Making a bootstrap see the offset charge of a circuit of four Josephson junctions on three islands

Superconducting islands 1, 2 and 3 and the ground, 0, are joined by the junctions 1–2, 1–3 (area 0.5, two pairs at a time), 2–0 (area 0.5) and 2–3. A junction of the default area, 1, has capacitance C and Josephson energy 0.5, in units of e²/2C. A further capacitance 2C joins each of 1–0, 2–0 and 3–0. H = 4(n − g)ᵀc⁻¹(n − g) + V, where c is the capacitance matrix in units of C, nⱼ = −i ∂/∂φⱼ counts Cooper pairs, with no cut-off, the offset charges are g = (0.25, 0.5, 0.25), and
  V = −0.25 cos φ₂ − 0.5 cos(φ₁ − φ₂) − 0.5 cos(φ₂ − φ₃) − 0.25 cos(2φ₁ − 2φ₃).
Bound the ground energy E₀.

Bounds, including those on the charging energy, ε and the shift, are rounded outwards (lower ones down, upper ones up). Gaps and percentages come from the printed numbers.

Here c = [3.5, −1, −0.5; −1, 4.5, −1; −0.5, −1, 3.5], so the charging energy at g = 0 is (59n₁² + 32n₁n₂ + 26n₁n₃ + 48n₂² + 32n₂n₃ + 59n₃²)/46. With the offsets it is (59n₁² + 32n₁n₂ + 26n₁n₃ + 48n₂² + 32n₂n₃ + 59n₃² − 52n₁ − 64n₂ − 52n₃ + 29)/46. With uⱼ = exp(iφⱼ), n − g has the same commutators as n, so squares alone can't prove more than the ground energy at g = 0. But charges are integers, which makes each of these products P nonnegative:
  n₁(n₁ − 1), n₂(n₂ − 1), n₃(n₃ − 1), (n₁ + n₂)(n₁ + n₂ − 1), (n₁ + n₃)(n₁ + n₃ − 1), (n₂ + n₃)(n₂ + n₃ − 1), (n₁ − n₃)(n₁ − n₃ − 1), (n₁ − n₂)(n₁ − n₂ + 1), (n₂ − n₃)(n₂ − n₃ − 1), (n₁ + n₂ + n₃ − 1)(n₁ + n₂ + n₃ − 2)

Subtracting
  0.3n₁(n₁ − 1) + 0.3n₂(n₂ − 1) + 0.3n₃(n₃ − 1)
leaves the charging energy (226n₁² + 160n₁n₂ + 130n₁n₃ + 171n₂² + 160n₂n₃ + 226n₃² − 191n₁ − 251n₂ − 191n₃ + 145)/230, which is at least 0.1755 for all real n. Its offset can only raise the energy, so E₀ ≥ 0.1755 + min ε, where ε is the local energy of any exp F under (226n₁² + 160n₁n₂ + 130n₁n₃ + 171n₂² + 160n₂n₃ + 226n₃²)/230 + V. Take
  F = 0.2 cos φ₂ + 0.31 cos(φ₁ − φ₂) + 0.31 cos(φ₂ − φ₃) + 0.05 cos(2φ₁ − 2φ₃)
  ∂₁F = −0.31 sin(φ₁ − φ₂) − 0.1 sin(2φ₁ − 2φ₃)
  ∂₂F = −0.2 sin φ₂ + 0.31 sin(φ₁ − φ₂) − 0.31 sin(φ₂ − φ₃)
  ∂₃F = 0.31 sin(φ₂ − φ₃) + 0.1 sin(2φ₁ − 2φ₃)
  ε = (−556114 − 112840 cos φ₁ − 466000 cos φ₂ − 112840 cos φ₃ − 146072 cos(φ₁ − φ₃) − 830600 cos(φ₁ − φ₂) + 68400 cos 2φ₂ − 830600 cos(φ₂ − φ₃) + 112840 cos(φ₁ − 2φ₂) + 112840 cos(2φ₂ − φ₃) + 138000 cos(2φ₁ − 2φ₃) − 99820 cos(2φ₁ − φ₂ − φ₃) + 227757 cos(2φ₁ − 2φ₂) − 99820 cos(φ₁ + φ₂ − 2φ₃) + 146072 cos(φ₁ − 2φ₂ + φ₃) + 227757 cos(2φ₂ − 2φ₃) + 99820 cos(3φ₁ − φ₂ − 2φ₃) + 99820 cos(2φ₁ + φ₂ − 3φ₃) + 32200 cos(4φ₁ − 4φ₃))/4600000
A sum of squares proves ε ≥ −0.53, so E₀ ≥ −0.3545. On the charge states (−1, 2, 0), (0, 0, 0), (0, 0, 1), (0, 1, 0), (0, 2, −1), (1, 0, 0),
  H = [70/23, 0, 0, −0.25, 0, 0; 0, 29/46, 0, −0.125, 0, 0; 0, 0, 18/23, −0.25, 0, 0; −0.25, −0.125, −0.25, 13/46, −0.25, −0.25; 0, 0, 0, −0.25, 70/23, 0; 0, 0, 0, −0.25, 0, 18/23],
and the vector (0.08, 0.21, 0.34, 1, 0.08, 0.34) gives E₀ ≤ 0.045.

Level L imposes ⟨O†O⟩ ≥ 0 on products of up to L of V's exponentials, or up to L − 1 and one charge, and ⟨O†PO⟩ ≥ 0 on products of up to L − 1. The duals are checked exactly. The gap is the distance to the best upper bound, relative to the shift E₀(g) − E₀(0) ≈ 0.179.

L | free moments | lower bound without P | with P | gap | seconds
1 | 41 | −0.37 | −0.30 | 1.6 | 0.07
2 | 437 | −0.1881 | −0.0165 | 0.064 | 16

A trial state with all |nⱼ| ≤ 9 gives E₀ ≤ −0.005. At g = 0, the last bound without P and a similar trial state put E₀(0) in [−0.1881, −0.1844], so the shift lies in [0.1679, 0.1831]. At level 2 the heaviest term with P is about 0.44 O†PO, with P = n₁(n₁ − 1) and O ≈ 1 + 0.2u₂ − 0.1u₂⁻¹ − 0.1u₁u₂⁻¹ + 0.1u₂u₃⁻¹ − 0.1u₂⁻¹u₃ − 0.1u₁⁻¹u₂, rounded to tenths and without any smaller terms.

kept at level 2 (selected cases) | lower bound | part of the full gain
no P | −0.1881 | 0%
only ⟨P⟩ ≥ 0 | −0.1043 | 48.8%
only single islands' P | −0.0254 | 94.8%
only P = n₁(n₁ − 1) | −0.1302 | 33.7%
only P = n₂(n₂ − 1) | −0.1137 | 43.4%
only P = n₃(n₃ − 1) | −0.1302 | 33.7%
only P = (n₁ + n₂)(n₁ + n₂ − 1) | −0.1569 | 18.2%
only P = (n₁ + n₃)(n₁ + n₃ − 1) | −0.1150 | 42.6%
only P = (n₂ + n₃)(n₂ + n₃ − 1) | −0.1569 | 18.2%
only P = (n₁ + n₂ + n₃ − 1)(n₁ + n₂ + n₃ − 2) | −0.1881 | 0%
everything | −0.0165 | 100%

The last optimum without P has ⟨n⟩ = g, and its least ⟨P⟩ is ⟨(n₁ + n₃)(n₁ + n₃ − 1)⟩ = −0.16, which no integer charge allows.

As the first offset varies, with the products P shifted to follow it:

g₁ | E₀, from level 2 and a trial state
0 | [−0.038, −0.026]
0.2 | [−0.029, −0.017]
0.4 | [0.031, 0.045]
0.6 | [0.062, 0.079]
0.8 | [0.009, 0.026]